The saturation field of a spin-(½, 1) Heisenberg strip with two sites and two triangles per cell

Each cell n ∈ ℤ has spins aₙ and bₙ of lengths ½ and 1 (ħ = 1), and

H = H₀ − h Sᶻ_total, with H₀ = Σₙ [aₙ·bₙ + bₙ·aₙ₊₂ + aₙ·aₙ₊₁ + aₙ·aₙ₊₂].

Bracket h_sat, the least h at which the polarized state is a ground state.

Upper bounds are rounded up.

The polarized state has ⟨H₀⟩ = 2 × 1/2 + 2 × 1/4 = 1.5 per cell. A magnon (one spin lowered by a step) of momentum k costs an eigenvalue of h + T, where the Hermitian matrix T has

T_aa = −4 + cos k + cos 2k, T_bb = −1, T_ab = 0.5√2 (1 + e^(−2ik)).

With u = cos k, det(h + T) = h² + 2u²h + uh − 6h − 4u² − u + 5. This is h(h − 3) at k = 0 and h² − 5h + 2 at k = π. Over all k, the largest root in h occurs at k ≈ 0.607π. Below it a magnon lowers the energy, so h_sat ≥ h₁ = (57 + 3√73)/16 ≈ 5.16450.

For each spin let ν = s − Sᶻ and β = S⁺/√(2s). Then, summing the quadratic form over sites, H = const + β†(h + T)β + V, with

V = Σₙ [ν(aₙ)ν(bₙ) + ν(bₙ)ν(aₙ₊₂) + ν(aₙ)ν(aₙ₊₁) + ν(aₙ)ν(aₙ₊₂) + (h − 1) ν(bₙ)(ν(bₙ) − 1)/2].

Every part is nonnegative at h₁, so h_sat = h₁ exactly.

For comparison, H is the sum of the translates of

K = (1/2) (a₁·b₁ + a₂·b₂ + a₁·a₂ + a₂·a₃) + b₁·a₃ + a₁·a₃ − h[(1/3) (aᶻ₁ + aᶻ₂ + aᶻ₃) + (1/2) (bᶻ₁ + bᶻ₂)],

whose polarized state lies below all its states with 1, 2, 3 and 4 magnons beyond h ≈ 6.4651, 4.292, 2.832 and 1.964 respectively (no larger number needs more than the highest of these), so h_sat ≤ 6.466. Adding to K the best terms that cancel between translates gives 5.16451.

With coupling g on aₙ·aₙ₊₂, the cluster b₁…a₄ confirms each h₁ as h_sat to 0.00001:

g | h₁ | reached at
−1 | (5 + √17)/2 ≈ 4.5616 | k = π
0.25 | (5 + √17)/2 ≈ 4.5616 | k = π
0.5 | (5 + √17)/2 ≈ 4.5616 | k = π
1.5 | (93 + √2841)/24 ≈ 6.0959 | k ≈ 0.561π
2 | (137 + √7953)/32 ≈ 7.0681 | k ≈ 0.543π
3 | 9.0435 | k ≈ 0.528π